Ground state of 17 particles with the Yukawa repulsion exp(−2r)/r in a 2D Mexican-hat trap

17 identical classical particles move in 2 dimensions, each with the energy U = ρ⁴/4 − ρ²/2 at distance ρ from the centre. Each of the 136 pairs adds v = exp(−2r)/r, with r the straight-line distance. Enclose the lowest energy E₀ over all configurations.

Bounds, including the cost of any other n, are rounded outwards (lower ones down, upper ones up). Gaps come from the printed bounds.

The tangent in r² at r = 1.75 gives v ≥ 0.05608 − 0.012678r² (rounded outwards). As Σ_pairs r² ≤ 17 Σρ², each particle is left with U − 0.215526ρ² ≥ −0.51198, and E₀ ≥ −1.1. A regular 17-gon at ρ = 1.42 has the distances 0.522, 1.026, 1.495, 1.913, 2.266, 2.542, 2.732, 2.828. Unrounded, they give v = 0.675, 0.125, 0.0336, 0.0114, 0.00474, 0.00244, 0.00155, 0.00124, with U = 0.0083, so E₀ ≤ 14.68.

The best of 600 numerical descents (one mirror line), with its particles grouped by ρ, and with distances and energies from the unrounded positions:
particles | ρ | azimuths φ (°) | nearest r | ΣU | Σv within
5 | 0.714 | 36 108 180 252 324 | 0.79 to 0.8 | −0.95023 | 1.35320
12 | 1.42 to 1.5 | 0 30 60 90 120 150 180 210 240 270 300 330 | 0.74 to 0.76 | 0.91175 | 4.05762
Pairs between rows add 4.28352. The total, verified and rounded up, gives E₀ ≤ 9.6559.

Let K(x, x′) = Σ_m K_m(ρ, ρ′) cos m(φ − φ′). If each K_m is a positive semidefinite form in a few functions of ρ, then Σ_ij K, with i = j included, is a sum of squares. Subtracting it and sharing the one-body terms among the pairs gives E₀ ≥ 136 min [v − 2K(x, x′) + W(x) + W(x′)] with W = [U − K(x, x)]/16. With functions adapted to the trial configuration above, a semidefinite program picks K at sampled positions, and the minimum is then bounded rigorously on small cells, and far out by the growth of U. Its dual, the relaxed optimum, is a pair distribution that no configuration need have. The table gives its (uncertified) particle count and mean ρ in zones cut midway between the rows above. Gaps are relative to 17a|v′(a)| = 12.5, with a = 0.753 the median nearest distance.
functions for m = 0, 1, … | relaxed optimum | lower bound | gap | seconds
3 2 1 1 | 1.39 at 0.68, 15.61 at 1.33 | 4.63 | 40% | 4.3
4 2 2 2 1 1 | 2.18 at 0.49, 14.82 at 1.35 | 6.91 | 22% | 4.8
5 4 3 3 2 2 1 1 1 1 | 4.06 at 0.65, 12.94 at 1.43 | 9.228 | 3.4% | 5.6
7 5 5 4 4 4 3 3 2 2 2 1 1 1 | 5.01 at 0.72, 11.99 at 1.46 | 9.6399 | 0.13% | 9.1
9 8 7 7 6 6 5 5 4 4 4 3 3 2 2 2 1 1 1 | 5 at 0.71, 12 at 1.46 | 9.6458 | 0.081% | 13

A harmonic costs nothing on a thin ring where its own sum vanishes. On the trial's largest row, the unrounded angles give Σ_ij cos m(φ − φ′) = 0, 7×10⁻⁵, 2×10⁻⁶, 2×10⁻⁸, 0.03, 0, 0.05, 2×10⁻⁷, 3×10⁻⁵, 0.001, 0, 143.68, 0, 0.005 for m = 1 to 14. Most of the best kernel's gap of 0.0101 is lost in passing from sampled positions to whole cells.

The number n of particles with ρ < 1.0625 is 5 in the trial and 5 in the best kernel's relaxed optimum. Once n is fixed, pairs with two, one or no particles there can have separate minima. For n = 5 a new kernel gives 10 × 0.0677198 + 60 × 0.071123 + 66 × 0.0712477 ≥ 9.6469. One more kernel is made for n = 0 to 4 together and one for n = 6 to 17 together (45 s in all), and each n takes the best bound from any kernel, the earlier ones included:
n | E, at least
0 to 2 | 10.0082
3 | 9.8876
4 | 9.7551
5 | 9.6469
6 | 9.7394
7 | 9.8610
8 to 17 | 9.9765
Every ground state thus has n = 5, and any other n costs at least 0.083 more. In all, 9.6469 ≤ E₀ ≤ 9.6559, a gap of 0.072% against the tangent's 86%.